Relaxation of a shock in a biased exclusion process with up to 3 particles a site

A particle hops from a site with a to a neighbour with b at rate u(a)v(b) times 9/10 to the right and 1/10 to the left, where u(1…3) = 1, 1, 2 and v(0…2) = 2, 1, 2. Detailed balance makes minus the generator similar to a symmetric H = Σhᵢ on the infinite chain. Bound Δ, the infimum of its positive spectrum over finite changes to the empty chain, the full chain and the kink that is empty on the left and full on the right.

All bounds are rounded outwards (lower ones down, upper ones up). The percentage width comes from the printed bounds, as does the percentage after “at least”, which is rounded down.

By occupations, minus the generator has these nonzero blocks on one bond:
01 10: [[1,−1], [−9,9]]/5, eigenvalues 0, 2
02 11 20: [[2,−2,0], [−9,10,−1], [0,−18,18]]/10, eigenvalues 0, 1, 2
03 12 21 30: [[4,−4,0,0], [−18,19,−1,0], [0,−9,11,−2], [0,0,−36,36]]/10, characteristic polynomial x(25x³ − 175x² + 350x − 182), eigenvalues 0, 0.810, 2.32, 3.87
13 22 31: [[1,−1,0], [−9,10,−1], [0,−9,9]]/5, eigenvalues 0, 7/5, 13/5
23 32: [[2,−2], [−18,18]]/5, eigenvalues 0, 4
The largest eigenvalue of any block is at most 4. The slowest blocks on two bonds are
001 010 100: [[1,−1,0], [−9,10,−1], [0,−9,9]]/5, eigenvalues 0, 7/5, 13/5
002 011 020 101 110 200: [[2,−2,0,0,0,0], [−9,12,−1,−2,0,0], [0,−18,20,0,−2,0], [0,−18,0,20,−2,0], [0,0,−9,−18,28,−1], [0,0,0,0,−18,18]]/10, characteristic polynomial x(x − 2)(50x² − 150x + 91)(50x² − 250x + 273), eigenvalues 0, (15 − √43)/10, (25 − √79)/10, 2, (15 + √43)/10, …
3 particles: eigenvalues 0, 0.753, 1.42, 1.65, 2.22, …
4 particles: eigenvalues 0, 1.14, 1.46, 1.75, 2.16, …
5 particles: eigenvalues 0, 1.01, 1.46, 1.75, 2.24, …
6 particles: eigenvalues 0, 0.831, 1.55, 2.01, 3.03, …
133 223 232 313 322 331: [[1,−1,0,0,0,0], [−9,12,−2,−1,0,0], [0,−18,20,0,−2,0], [0,−9,0,10,−1,0], [0,0,−18,−9,28,−1], [0,0,0,0,−9,9]]/5, eigenvalues 0, 1.28, 1.73, 2.44, 4.07, …

Upper bounds. A lone particle or hole has the band w(1 − (3/5)cos k), with w = 2 or 4, so Δ ≤ 4/5. A kink's sector has exactly one zero mode, so by min–max the second level of any truncation is at least Δ. The configurations …0033…, …001233…, …0010233…, …002133…, …0013233… give [[4,−4,0,0,0], [−18,25,−2,−1,−4], [0,−18,26,0,0], [0,−9,0,15,0], [0,−36,0,0,44]]/10, whose lowest level is about 0.0289 and whose second is at most 1.42. A droplet, a few particles in the empty chain or holes in the full one, has no zero mode, so its first level counts. It is taken up to translation, at k = 0. Keeping more and more configurations:
sector of | configurations kept | Δ ≤ | seconds, including any abandoned larger truncations
…0033… | 5, 22, 198 | 1.42, 0.813, 0.7150 | 0.6
…00133… | 7, 27, 232 | 1.70, 1.12, 0.882 | 0.7
…00233… | 7, 27, 232 | 1.11, 0.855, 0.773 | 0.7
…00200… | 3, 5, 9, 15, 31 | 1.35, 1.29, 1.29, 1.29, 1.29 | 0.04
…00300… | 6, 15, 45, 120, 496 | 1.93, 1.78, 1.76, 1.76, 1.76 | 1
…003100… | 10, 31, 122, 441 | 2.48, 2.22, 2.17, 2.17 | 1
…33133… | 3, 5, 9, 15, 31 | 1.59, 1.58, 1.58, 1.58, 1.58 | 0.05
…33033… | 6, 15, 45, 120, 496 | 2.50, 2.39, 2.39, 2.39, 2.39 | 1
…330233… | 10, 31, 122, 441 | 2.53, 2.42, 2.41, 2.41 | 1

Lower bounds. Let εₘ be the least nonzero level of m consecutive terms with open ends. Terms more than 1 apart commute, so their products are ≥ 0, and ‖h‖ ≤ 4. Squaring the block and adding its translates, as Knabe did, then gives Δ ≥ (mεₘ − 4)/(m − 1), which no length below makes positive. Gosset and Mozgunov's weights j(m + 1 − j) on the terms give (35/32)(ε₅ − 4/7) at m = 5. More flexibly, a semidefinite program makes Σᵢⱼhᵢhⱼ/(m − |i − j|) − γΣhᵢ/m + Y⊗1 − 1⊗Y ≥ 0 on the block, where Y acts on the excited states of m − 1 terms, within each class of strings that they connect. Over all translates Y cancels and only distant products are missing, so H² ≥ γH and Δ ≥ γ.
m | largest matrix | εₘ ≥ | particles in it | Gosset–Mozgunov | unknowns in Y | γ | seconds
2 | 12 | 0.7531 | 3 | none | 14 | 0.690 | 0.06
3 | 44 | 0.7275 | 3 | none | 258 | 0.7100 | 0.2
4 | 155 | 0.7173 | 3 | none | 3918 | 0.7116 | 18
5 | 580 | 0.7130 | 3 | 0.154 | – | not run | 2

What mattered at m = 3. Each version of that inequality is limited by a worst block state (uncertified), whose products at distance 0, 1, … add up to about the best γ, in units of its energy. With Y = 0 it has 11, 34, 55% of its energy on successive terms, whereas Y forces equal shares.
version | % of its energy in the leading parts of h, by particles n on the bond | products by distance | γ
Y = 0 | n = 3: 46, n = 1: 37, n = 2: 17 | 1.378, −0.880, 0.0003 | 0.498
no products beyond distance 1 | n = 3: 52, n = 1: 26, n = 2: 13, n = 4: 6, the rest: 3 | 1.373, −0.670 | 0.702
full | n = 3: 52, n = 1: 27, n = 2: 13, n = 4: 6, the rest: 2 | 1.371, −0.664, 0.003 | 0.7100

So 0.7116 ≤ Δ ≤ 0.7150, a width of 0.48% of the upper bound. The sector of …0033… therefore has a level at least 10% below the lone particle's and hole's bands.